Choosing N-representability conditions beyond P, Q and G: one Ti–Cl σ bond and two lone pairs of TiCl₄

TiCl₄, tetrahedral at the metal. Bond lengths in Å: Ti–Cl4 2.25. We keep 6 electrons in 7 localized RHF/def2-SVP orbitals, and freeze the other 84. Filled in the mean field: 1 = σ(Ti–Cl4), 2 = p(Cl4), 3 = p′(Cl4). Empty: 4 = σ*(Ti–Cl4), 5 = outer d(Cl4), 6 = outer d′(Cl4), 7 = outer d′′(Cl4). Outer orbitals lie beyond the valence shells.

H = Σ h_pq E_pq + ½ Σ (pq|rs)(E_pq E_rs − δ_qr E_ps), where E_pq = a_p†a_q + b_p†b_q, and a and b annihilate up and down electrons. Our bounds are for this finite model, defined by these rounded integrals, with h_pq = h_qp, (pq|rs) = (qp|rs) = (rs|pq) and all others zero. Repulsion integrals under 15 were replaced by their mean field. All energies are in millihartree.
h11 = −3010, h22 = −2722, h33 = −2722, h44 = −1678, h55 = −1847, h66 = −1849, h77 = −1849, h14 = 375, h26 = 246, h27 = −134, h36 = 134, h37 = 246
(11|11) = 573, (11|22) = 452, (11|33) = 452, (11|44) = 347, (11|55) = 471, (11|66) = 507, (11|77) = 507, (22|22) = 498, (22|33) = 445, (22|44) = 272, (22|55) = 522, (22|66) = 503, (22|77) = 478, (33|33) = 498, (33|44) = 272, (33|55) = 522, (33|66) = 478, (33|77) = 503, (44|44) = 430, (44|55) = 269, (44|66) = 283, (44|77) = 283, (55|55) = 614, (55|66) = 537, (55|77) = 537, (66|66) = 581, (66|77) = 523, (77|77) = 581
(12|12) = 45, (13|13) = 45, (14|14) = 67, (15|15) = 18, (16|16) = 72, (17|17) = 72, (23|23) = 26, (25|25) = 84, (26|26) = 69, (27|27) = 29, (35|35) = 84, (36|36) = 29, (37|37) = 69, (46|46) = 18, (47|47) = 18, (56|56) = 30, (57|57) = 30, (67|67) = 29
(11|14) = −69, (11|26) = −91, (11|27) = 49, (11|36) = −49, (11|37) = −91, (22|14) = −76, (22|26) = −39, (22|27) = 21, (22|36) = −19, (22|37) = −34, (22|67) = −19, (33|14) = −76, (33|26) = −34, (33|27) = 19, (33|36) = −21, (33|37) = −39, (33|67) = 19, (44|14) = 53, (44|26) = −32, (44|27) = 18, (44|36) = −18, (44|37) = −32, (55|14) = −93, (55|26) = −36, (55|27) = 20, (55|36) = −20, (55|37) = −36, (66|14) = −101, (66|23) = 19, (66|26) = −49, (66|27) = 23, (66|36) = −27, (66|37) = −41, (77|14) = −101, (77|23) = −19, (77|26) = −41, (77|27) = 27, (77|36) = −23, (77|37) = −49
(12|16) = −43, (12|17) = 23, (12|35) = −38, (12|46) = 18, (12|57) = 19, (13|16) = −23, (13|17) = −43, (13|25) = −38, (13|47) = 18, (13|56) = 19, (14|26) = 16, (14|37) = 16, (15|23) = −16, (16|25) = 24, (16|35) = 44, (16|46) = −34, (16|56) = −17, (17|25) = 44, (17|35) = −24, (17|47) = −34, (17|57) = 17, (25|47) = −24, (26|27) = −31, (26|36) = 31, (26|37) = 44, (27|37) = −31, (35|46) = −24, (36|37) = 31

How cheaply can we bound the energy E of the lowest singlet to within 0.4? The variational 2-RDM (two-electron reduced density matrix) lower bound, or bootstrap, is a semidefinite program. Its unknowns are the one- and two-body moments (expectation values), and it minimizes ⟨H⟩ under conditions that the true state meets. The moments that it finds, the minimizer, need not be those of any state. They can be taken real, and averaged over spin rotations and the changes of orbitals' signs that leave H unchanged. We start with the sum rules ⟨N⟩ = 6, ⟨E_pq N⟩ = 6⟨E_pq⟩ and ⟨S²⟩ = 0, and with ⟨O†O⟩ ≥ 0 for every O that removes two electrons (the P condition), adds two (Q) or moves one (G). At each step we try further conditions, going on to larger ones, up to a limit, if none gains much. We shortlist them by their results, and from that list keep the cheapest that meets the target, or else the cheapest that gains at least nine tenths as much as the best.

For orbital 1, say, n1 = E11, m1 = 2 − n1, S1 is its spin, and z1, s1 and d1 project on zero, single and double occupation. A configuration lists the number of electrons in each orbital. The upper bound comes from a trial state, here the lowest singlet eigenvector, at −10208.490. Its main configurations, with their weights rounded down, are 2220000 98.4%, 0222000 0.28%, 2200200 0.12%, 2020200 0.12%, 2110011 0.12%, 1210110 0.11%. Numbers are computed in floating point unless they are called proved. Proved bounds are rounded outwards. Unproved energies and gains can be off by 1 in their last digit, as we round them so that they add up. Working uses the printed numbers, an expectation value given without working uses the unrounded moments, and a 0 may be a small number rounded.

Step 1. P, Q and G give −10220.710, which leaves a gap of 12.220. We show a few of the moments, rounded, in units of 10⁻⁴. We mostly pick ones that differ a lot from the trial state's, or that a test below depends on.
moment | meaning | trial state | minimizer
d5 | outer d(Cl4) doubly occupied | 25 | 47
m2n4 | holes in p(Cl4) times electrons in σ*(Ti–Cl4) | 5 | 195
m3n4 | holes in p′(Cl4) times electrons in σ*(Ti–Cl4) | 5 | 195
S2·S5 | spin correlation of p(Cl4) and outer d(Cl4) | −11 | −10
S4·S5 | spin correlation of σ*(Ti–Cl4) and outer d(Cl4) | 0 | 12
E52² | a pair from p(Cl4) to outer d(Cl4) | −706 | −964
E53² | a pair from p′(Cl4) to outer d(Cl4) | −706 | −964
Against the trial state, the minimizer changes the terms of H that move no electrons by +12.27. Among the others, it saves most on moving a pair from p(Cl4) to outer d(Cl4) (−2.17), then a pair from p′(Cl4) to outer d(Cl4) (−2.17), then a pair from σ(Ti–Cl4) to σ*(Ti–Cl4) (−2.13).
With K = n4 + n5 + n6 + n7 electrons excited, ⟨K(K − 1)⟩/⟨K⟩ would be 1 for double excitations alone. It is 1.02 in the trial state and 3.06 in the minimizer, whose excitations come in larger bunches.

Erdahl's T1 condition is ⟨O†O + OO†⟩ ≥ 0 for any sum O of products of three annihilators. The three-body terms cancel. T2 is like T1, but for products of a creator followed by two annihilators. The negative eigenvalues of the whole T1 matrix, over spin orbitals, add up to −1672 in those units, with most weight on products of the orbitals 235 (5%), 256 (5%), 357 (5%) and 167 (4%). Those of T2 add up to −10359, led by 1†24 (1%), 1†34 (1%), 5†14 (1%) and 4†16 (1%).

To find the numbered tests, we scan thousands of simple inequalities at the minimizer, and pick a few that it breaks, favouring short ones with a large estimated gain. For contrast, we sometimes add one that it meets.

(1) The spin of σ*(Ti–Cl4) can couple to outer d(Cl4) only while that holds one electron, and S4·S5 is −¾ in a singlet and ¼ in a triplet. So S4·S5 ≤ ¼ s5.
⟨¼ s5 − S4·S5⟩ = ¼(8) − 12 = −10, which is impossible. The trial state gives 7.4.

(2) An orbital that is empty or doubly occupied acts as a spin ½ (Anderson's pseudospin), which adding a pair flips. W = ¼[(n5 − 1)(n6 − 1) + (E56² + E65²)] is a product of the pseudospins of outer d(Cl4) and outer d′(Cl4). It is ¼ or −¾ if neither is singly occupied, and otherwise 0. So W ≤ ¼(1 − s6).
⟨¼(1 − s6) − W⟩ = ⟨¼ n5 + ½ d6 − ¼ n5n6 − ½ E65²⟩ = ¼(102) + ½(40) − ¼(59) − ½(50) = 5.75, so it holds. The trial state gives 10.4.

(3) The spin of outer d(Cl4) can't pair fully with p(Cl4) and p′(Cl4) at once. They have spin j ≤ 1, and its product with a spin ½ is at least −(j + 1)/2. So S5·(S2 + S3) ≥ −s5.
⟨s5 + S2·S5 + S3·S5⟩ = 8 + (−10) + (−10) = −12, which is impossible. The trial state gives 7.4. Mixing in 12/19.4 ≈ 62% of the trial state would repair it, so alone it can close at most that much of the gap.

T2′ extends T2 by letting each of its two squares add its own single annihilators, on any of the same orbitals, to O. Braces limit O to some orbitals. Three sets in braces give the orbitals for each of O's three factors. We can ask that a few orbitals have a positive reduced density matrix, with only the electron numbers and spins that the other orbitals can complete. Its higher moments are new unknowns, shared with any other condition on those orbitals.
A condition's cost is its number of Lagrange multipliers: one for an equation or inequality, and r(r + 1)/2 for each spin block with r rows, which makes 3724 for P, Q and G. Its least eigenvalue is that of its matrix at the current minimizer, in the moments' units, with a row for each distinct product of operators. Its gain is the rise in the bound when we add it and solve again. A density matrix has a row for each allowed state. Higher moments are chosen to make the least eigenvalue as large as possible, even where kept conditions share them.
To search for good orbitals for a type of condition, we estimate the gains of many choices, solve with up to three of the most promising, and list the best. Other candidates may just take the orbitals of a numbered test. In all we solve with 18 conditions, and list 8.
condition | cost | least eigenvalue | gain
(3) alone | 1 | – | 0.252
density matrix of {4,5} | 15 | −4.9 | 0.101
T2 on {1,5}†{5}{2,7} | 46 | −14 | 0.266
T2′ on {1,4} | 81 | −9.2 | 0.143
(3) for every choice of orbitals | 105 | – | 0.403
density matrix of {2,3,5} | 105 | −1.7 | 1.595
T1 on {1,4,6,7} | 220 | −21 | 0.793
T2′ on {4,5}†{1,4}{1,4,5} | 274 | −19 | 0.350
We keep the density matrix of {2,3,5}, and the gap falls to 10.625.

Step 2.
moment | meaning | trial state | minimizer
z1 | σ(Ti–Cl4) empty | 42 | 74
m1m2 | holes in σ(Ti–Cl4) times holes in p(Cl4) | 19 | 175
m1m3 | holes in σ(Ti–Cl4) times holes in p′(Cl4) | 19 | 175
S1·S3 | spin correlation of σ(Ti–Cl4) and p′(Cl4) | −1 | 8
E71E52 | electrons from σ(Ti–Cl4) to outer d′′(Cl4) and from p(Cl4) to outer d(Cl4) | −669 | −918
⟨K(K − 1)⟩/⟨K⟩ is 2.83, against 1.02 in the trial state.

The negative eigenvalues of T1 add up to −1443, led by 126 (5%), 137 (5%), 256 (4%) and 357 (4%). Those of T2 add up to −8778, led by 5†14 (2%), 6†37 (2%), 7†26 (2%) and 2†17 (2%).

(4) This tests the amplitude for moving two electrons from p′(Cl4) and outer d(Cl4) to σ(Ti–Cl4) and outer d′(Cl4) with the T2′ operators u = a1E13, v = E56a1 and w = m1a3, writing (u,v) for ⟨u†v + vu†⟩.
(u,u) = ⟨m1 − z1 − 2 S1·S3⟩ = 157 − 74 − 2(8) = 67
(v,v) = ⟨n6 + ½ m1n5 − ½ m1n6 − ½ n5n6 − 2 S5·S6⟩ = 107 + ½(60) − ½(170) − ½(33) − 2(0) = 35.5
(w,w) = ⟨m1 + 2 z1⟩ = 157 + 2(74) = 305
(u,v) = ⟨E13E65⟩ = −27
(u,w) = ⟨½ m1 + z1⟩ = ½(157) + 74 = 152.5
(v,w) = ⟨½ E13E65⟩ = ½(−27) = −13.5
For O = 2u + v − w, (O,O) = 4(67) + 35.5 + 305 + 4(−27) − 4(152.5) − 2(−13.5) = −82.5, which is impossible. The trial state gives 128.

(5) W = S1·S4 − S1·S3 vanishes unless σ(Ti–Cl4) has an unpaired electron. If only orbital 4 has one too, W ≥ −¾, and if only 3 has, W ≥ −¼. If both have, W is 0 in the quartet and ±½√3 in the doublets. So, rounding down, W ≥ −⅞ s1.
⟨⅞ s1 + S1·S4 − S1·S3⟩ = ⅞(9) + (−11) − 8 ≈ −11.1, which is impossible. The trial state gives 27.4. So alone it can close at most 11.1/38.5 ≈ 29% of the gap.

Doublet or quartet limits O to that spin.
We solve with 33 conditions, and list 12. From a long list like this one we also drop some at random, but never the best of all.
condition | cost | least eigenvalue | gain
(5) alone | 1 | – | 0.067
(4) with any coefficients | 6 | −14 | 0.089
T1 on {5}{2,3}{6,7} | 46 | −7.3 | 0.282
density matrix of {1,3,4} | 105 | −3.2 | 0.485
density matrix of {1,4,7} | 105 | −2.2 | 0.524
T2′ on {1,5}†{1}{3,6} | 146 | −13 | 0.112
T1 on {1,4,6,7} | 220 | −19 | 0.689
quartet T2 on {1,6,7}†{2,5,6,7}{3,5,6,7} | 465 | −19 | 1.727
T2′ on {1,4,7} | 606 | −21 | 0.360
T1 on {1,2,4,6,7} | 875 | −35 | 1.516
T2′ on {1,3,4,5}†{1,4}{3,4,6} | 1695 | −30 | 0.821
T1 on {3,6,7}{1,4,5,7}{1,4,5,6,7} | 1786 | −27 | 1.888
We keep quartet T2 on {1,6,7}†{2,5,6,7}{3,5,6,7}, and the gap falls to 8.898.

Step 3.
moment | meaning | trial state | minimizer
m2n4 | holes in p(Cl4) times electrons in σ*(Ti–Cl4) | 5 | 169
m3n4 | holes in p′(Cl4) times electrons in σ*(Ti–Cl4) | 5 | 169
n4n6 | electrons in σ*(Ti–Cl4) times electrons in outer d′(Cl4) | 4 | 143
E41² | a pair from σ(Ti–Cl4) to σ*(Ti–Cl4) | −1067 | −1273
E71E52 | electrons from σ(Ti–Cl4) to outer d′′(Cl4) and from p(Cl4) to outer d(Cl4) | −669 | −976
⟨K(K − 1)⟩/⟨K⟩ is 3.04, against 1.02 in the trial state.

The negative eigenvalues of T1 add up to −1395, led by 167 (5%), 124 (4%), 134 (4%) and 145 (4%). Those of T2 add up to −8452, led by 4†16 (2%), 4†17 (2%), 1†24 (2%) and 1†34 (2%).

(6) This tests the amplitude for moving a pair from σ(Ti–Cl4) to σ*(Ti–Cl4) with the T2′ operators u = E64a4, v = m1a6, w = n7a6 and x = E61a1.
(u,u) = ⟨½ n6 + d4 − ½ n4n6⟩ = ½(104) + 48 − ½(143) = 28.5
(v,v) = ⟨m1 + 2 z1⟩ = 144 + 2(64) = 272
(w,w) = ⟨n7 + 2 d7⟩ = 104 + 2(33) = 170
(x,x) = ⟨1 − m1 − ½ n6 + z1 + ½ m1n6⟩ = 10000 − 144 − ½(104) + 64 + ½(158) = 9947
(u,v) = 0
(u,w) = 0
(u,x) = ⟨½ E41²⟩ = ½(−1273) = −636.5
(v,w) = ⟨m1n7⟩ = 158
(v,x) = ⟨E61²⟩ = −648
(w,x) = 0
For O = 14u + 4v − 3w + x, (O,O) = 196(28.5) + 16(272) + 9(170) + 9947 + 112(0) − 84(0) + 28(−636.5) − 24(158) + 8(−648) − 6(0) = −5383, which is impossible. The trial state gives 7363. So alone it can close at most 5383/12746 ≈ 42% of the gap.

Three-positivity is ⟨O†O⟩ ≥ 0 for every O with terms of degree one and three, with the three-body moments as new unknowns. The stability condition is ⟨[O†, [H, O]]⟩ ≥ 0 for every combination O of the E_pq, which keeps N and S and so can't lower the energy.
We solve with 18 conditions, and list 9.
condition | cost | least eigenvalue | gain
(6) alone | 1 | – | 0.176
(6) with any coefficients | 10 | −26 | 0.205
T1 on {1,4,6,7} | 220 | −15 | 0.370
T2 on {2,3,6,7}†{1,4,5}{1,4,5} | 744 | −29 | 0.859
density matrix of {1,4,6,7} | 902 | −1.2 | 1.744
three-positivity on {1,4,7} | 1094 | −17 | 0.451
stability condition | 1225 | – | 0.000
T1 on {1,3,4,5,6,7} | 2695 | −35 | 2.022
quartet T2 on {1,2,3,4,6,7} | 4095 | −40 | 3.047
We keep quartet T2 on {1,2,3,4,6,7}, and the gap falls to 5.851.

Step 4.
moment | meaning | trial state | minimizer
m2n4 | holes in p(Cl4) times electrons in σ*(Ti–Cl4) | 5 | 79
m3n4 | holes in p′(Cl4) times electrons in σ*(Ti–Cl4) | 5 | 79
n4n5 | electrons in σ*(Ti–Cl4) times electrons in outer d(Cl4) | 1 | 73
E61E53 | electrons from σ(Ti–Cl4) to outer d′(Cl4) and from p′(Cl4) to outer d(Cl4) | −669 | −944
E71E52 | electrons from σ(Ti–Cl4) to outer d′′(Cl4) and from p(Cl4) to outer d(Cl4) | −669 | −944
Against the trial state, the minimizer changes the terms of H that move no electrons by +6.39. Among the others, it saves most on moving two electrons from σ(Ti–Cl4) and p(Cl4) to outer d(Cl4) and outer d′′(Cl4) (−2.42), then two electrons from σ(Ti–Cl4) and p′(Cl4) to outer d(Cl4) and outer d′(Cl4) (−2.42), then a pair from σ(Ti–Cl4) to σ*(Ti–Cl4) (−1.56).
⟨K(K − 1)⟩/⟨K⟩ is 2.15, against 1.02 in the trial state.

The negative eigenvalues of T1 add up to −527, led by 256 (8%), 357 (8%), 235 (4%) and 257 (4%). Those of T2 add up to −2953, led by 5†14 (4%), 1†25 (2%), 1†35 (2%) and 4†15 (2%).

Occupation probabilities are only the diagonal of a density matrix: each pattern of up and down electrons on the orbitals gets a nonnegative probability.
We solve with 16 conditions, and list 8.
condition | cost | least eigenvalue | gain
occupation probabilities of {1,2,4} | 36 | 0.13 | 0.000
T2′ on {1,2,4} | 606 | −8.9 | 0.039
three-positivity on {1,2,4} | 1094 | −11 | 0.116
stability condition | 1225 | – | 0.000
T2 on {1,6}†{1,6,7}{2,3,5,6} | 1334 | −5.9 | 0.115
T1 on {1,3,4,5,6,7} | 2695 | −8.8 | 0.308
all of T1 | 6958 | −23 | 2.685
T2 on {1,2,3,5,6,7}†{2,5,6}{1,2,3,6} | 8745 | −17 | 1.267
We keep all of T1, and the gap falls to 3.166.

Step 5.
moment | meaning | trial state | minimizer
n4 | electrons in σ*(Ti–Cl4) | 66 | 134
m2n4 | holes in p(Cl4) times electrons in σ*(Ti–Cl4) | 5 | 114
m3n4 | holes in p′(Cl4) times electrons in σ*(Ti–Cl4) | 5 | 114
E61E53 | electrons from σ(Ti–Cl4) to outer d′(Cl4) and from p′(Cl4) to outer d(Cl4) | −669 | −779
E71E52 | electrons from σ(Ti–Cl4) to outer d′′(Cl4) and from p(Cl4) to outer d(Cl4) | −669 | −779
⟨K(K − 1)⟩/⟨K⟩ is 2.04, against 1.02 in the trial state.

The negative eigenvalues of T2 add up to −771, led by 1†15 (3%), 5†25 (2%), 5†35 (2%) and 6†37 (2%).

We solve with 7 conditions, and list 5.
condition | cost | least eigenvalue | gain
density matrix of {2,3,6,7} | 902 | −0.18 | 0.413
stability condition | 1225 | – | 0.000
three-positivity on {2,3,6,7} | 5732 | −3.0 | 0.256
T2 on {1,2,3,5,6,7}†{2,5,6}{1,2,3,6} | 8745 | −4.0 | 0.175
T2′ on {1,2,3,5,6,7}†{1,2,3,5,6}{1,2,5,6,7} | 27531 | −18 | 1.738
We keep T2′ on {1,2,3,5,6,7}†{1,2,3,5,6}{1,2,5,6,7}, and the gap falls to 1.428.

Step 6.
moment | meaning | trial state | minimizer
n4 | electrons in σ*(Ti–Cl4) | 66 | 97
m2n4 | holes in p(Cl4) times electrons in σ*(Ti–Cl4) | 5 | 38
m3n4 | holes in p′(Cl4) times electrons in σ*(Ti–Cl4) | 5 | 49
E41² | a pair from σ(Ti–Cl4) to σ*(Ti–Cl4) | −1067 | −1118
E73² | a pair from p′(Cl4) to outer d′′(Cl4) | −590 | −652
⟨K(K − 1)⟩/⟨K⟩ is 1.36, against 1.02 in the trial state.

The negative eigenvalues of T2 add up to −121, led by 4†14 (4%), 1†12 (3%), 1†14 (3%) and 7†25 (2%).

We solve with 8 conditions, and list 6.
condition | cost | least eigenvalue | gain
occupation probabilities of {1,2,3} | 36 | 0.49 | 0.000
density matrix of {2,3,6,7} | 902 | −0.04 | 0.068
T2′ on {1,2,4,6,7} | 10455 | −0.62 | 0.001
quartet T2 | 10878 | −1.3 | 0.070
T2 on {1,2,3,5,6,7}†{1,2,5,6,7}{1,3,5,6,7} | 25005 | −0.30 | 0.010
T2′ on {1,2,3,5,6,7} | 30201 | −5.3 | 0.649
We keep T2′ on {1,2,3,5,6,7}, and the gap falls to 0.779.

Step 7.
moment | meaning | trial state | minimizer
n4 | electrons in σ*(Ti–Cl4) | 66 | 83
m2n4 | holes in p(Cl4) times electrons in σ*(Ti–Cl4) | 5 | 21
m3n4 | holes in p′(Cl4) times electrons in σ*(Ti–Cl4) | 5 | 21
E41² | a pair from σ(Ti–Cl4) to σ*(Ti–Cl4) | −1067 | −1106
E41E62 | electrons from σ(Ti–Cl4) to σ*(Ti–Cl4) and from p(Cl4) to outer d′(Cl4) | −372 | −446
Against the trial state, the minimizer changes the terms of H that move no electrons by +1.38. Among the others, it saves most on moving a pair from σ(Ti–Cl4) to σ*(Ti–Cl4) (−0.26), then two electrons from σ(Ti–Cl4) and p(Cl4) to σ*(Ti–Cl4) and outer d′(Cl4) (−0.23), then two electrons from σ(Ti–Cl4) and p′(Cl4) to σ*(Ti–Cl4) and outer d′′(Cl4) (−0.23).
⟨K(K − 1)⟩/⟨K⟩ is 1.20, against 1.02 in the trial state.

The negative eigenvalues of T2 add up to −59, led by 5†26 (3%), 5†37 (3%), 5†27 (3%) and 5†36 (3%).

condition | cost | least eigenvalue | gain
T2′ on {1,2,3,4,5} | 10455 | 2.0 | 0.000
quartet T2 | 10878 | −1.0 | 0.040
all of T2 | 69874 | −2.4 | 0.711
We keep all of T2, and the gap falls to 0.068.

These seven additions cost 139229, and meet the target. Leaving out each addition in turn would lose 0.000, 0.000, 0.000, 0.000, 0.000, 0.000 and 0.711. So T2′ on {1,2,3,5,6,7}, the costliest that the target can spare, could now be dropped, which would save 30201 and leave a gap of 0.068. For comparison, P, Q and G would leave 3.796 with all of T1 at a cost of 6958, or 0.068 with all of T2′ at a cost of 74781.

For the conditions that we kept, the Lagrange multipliers write H as a constant plus terms with nonnegative expectation values (a sum-of-squares certificate, too long to print). Rounding them and the trial state, checking in exact arithmetic and rounding the result outwards proves −10208.559 ≤ E ≤ −10208.490.
Evaluating the certificate in the trial state shows where the remaining gap is, rounded so as to add up: 0.003 in P, 0.002 in Q, 0.013 in G and 0.050 in all of T2. The other conditions have under 0.001 each.